A two-dimensional donor at the focus of a hard ellipse

Let r₁ and r₂ be the distances from z = −1.5 and z = 1.5 on the axis. An electron is kept to r₁ + r₂ < 3.75, with ψ = 0 on the boundary and H = −½∇² − 1/r₂, in effective atomic units. Enclose E, the lowest level that is even in y, in the continuum (y, z) plane.

Bounds are rounded outwards (lower ones down, upper ones up), as are the least and greatest ratios before they are added. Gaps come from the printed numbers.

Removing the wall gives E ≥ −2. The disc of radius 0.375 about the nucleus fits inside, so a local-energy bound in it gives E ≤ 10.59. The disc of radius 3.375 contains the cavity, so a local-energy bound in it gives E ≥ −2.000.

With ξ, η = (r₁ ± r₂)/3 and ψ = f(ξ)g(η), 2r₁r₂(H − ε)ψ/ψ = α(ξ) + β(η), where
  αf = (1 − ξ²)f″ − ξf′ − (4.5εξ² + 3ξ)f,
  βg = (η² − 1)g″ + ηg′ + (4.5εη² − 3η)g.
For positive f and g that vanish at the wall, min α + min β ≥ 0 proves E ≥ ε, and max α + max β ≤ 0 proves E ≤ ε, since (H − ε)ψ/ψ then has one sign (Barta). Put ξ = 1 + 0.25t in f and η = 1 − 2t in g, with derivatives in t from now on. When a quotient's numerator and denominator are expanded in t^j(1 − t)^(n − j), it is a weighted mean of the ratios of their coefficients.

At ε = 0.09:
  αf = −(8t + t²)f″ − (4 + t)f′ − (3.405 + 0.9525t + 0.0253125t²)f, and a finite α needs f″(1) = −(5/9)f′(1),
  f = (1 − t)(164 − 41t + 3t²) = 164 − 205t + 44t² − 3t³,
  α = (261.58 − 47.605t − 2.31375t² − 1.8196875t³ − 0.0759375t⁴)/(164 − 41t + 3t²),
  with ratios 261.58/164 ≈ 1.5950, 998.715/615 ≈ 1.6239, 1424.35125/864 ≈ 1.6486, 897.0578125/539 ≈ 1.6643, 209.765625/126 ≈ 1.6648.
  βg = −(t − t²)g″ − (0.5 − t)g′ − (2.595 − 4.38t − 1.62t²)g,
  g = 38 − 79t + 58t² − 18t³ + 2t⁴,
  β = (−59.11 + 118.445t − 67.97t² − 17.23t³ + 41.93t⁴ − 20.4t⁵ + 3.24t⁶)/(38 − 79t + 58t² − 18t³ + 2t⁴),
  with ratios −59.11/38 ≈ −1.5555, −236.215/149 ≈ −1.5853, −362.395/233 ≈ −1.5553, −286.86/184 ≈ −1.5590, −119.78/76 ≈ −1.5761, −22.545/15 ≈ −1.5030, −1.095/1 ≈ −1.0950.
Since 1.595 − 1.586 > 0, E ≥ 0.09.

At ε = 0.2:
  αf = −(8t + t²)f″ − (4 + t)f′ − (3.9 + 1.2t + 0.05625t²)f,
  f = (1 − t)(117 − 29t + 2t²) = 117 − 146t + 31t² − 2t³,
  α = (127.7 − 41.3t + 2.41875t² − 0.76875t³ − 0.1125t⁴)/(117 − 29t + 2t²),
  with ratios 127.7/117 ≈ 1.0915, 469.5/439 ≈ 1.0695, 644.71875/617 ≈ 1.0449, 390.96875/385 ≈ 1.0155, 87.9375/90 ≈ 0.9771.
  βg = −(t − t²)g″ − (0.5 − t)g′ − (2.1 − 2.4t − 3.6t²)g,
  g = 36 − 68t + 41t² − 8t³,
  β = (−41.6 + 38.2t + 104.3t² − 201.6t³ + 128.4t⁴ − 28.8t⁵)/(36 − 68t + 41t² − 8t³),
  with ratios −41.6/36 ≈ −1.1556, −169.8/112 ≈ −1.5161, −158.9/129 ≈ −1.2318, −75.5/67 ≈ −1.1269, −17.1/15 ≈ −1.1400, −1.1/1 ≈ −1.1000.
Since 1.092 − 1.100 < 0, E ≤ 0.2.

Polynomials fitted to flatten α and β do better, and are checked exactly. Numerical solutions guide the fits and each ε. The ranges are taken at ε ≈ E, and gaps are relative to the rise 2.12 above the free level. Degree 2 gave no enclosure.
degree | range of α | range of β | lower | upper | relative gap | seconds
3 | 0.017 | 0.022 | 0.089 | 0.130 | 0.019 | 0.2
4 | 1.5e-4 | 0.010 | 0.1142 | 0.1210 | 0.0032 | 0.1
6 | 5.7e-9 | 2.9e-5 | 0.117474 | 0.117492 | 8.5e-6 | 0.09
8 | 8.0e-13 | 9.1e-9 | 0.1174828751 | 0.1174828806 | 2.6e-9 | 0.1
α and β approach the separation constants 1.476 and −1.476 (uncertified).

Scaling the wall and both foci together:
focus's z | lower | upper
1.05 | 1.6307 | 1.6308
1.35 | 0.4914 | 0.4915
1.5 | 0.1174 | 0.1175
2.1 | −0.8668 | −0.8667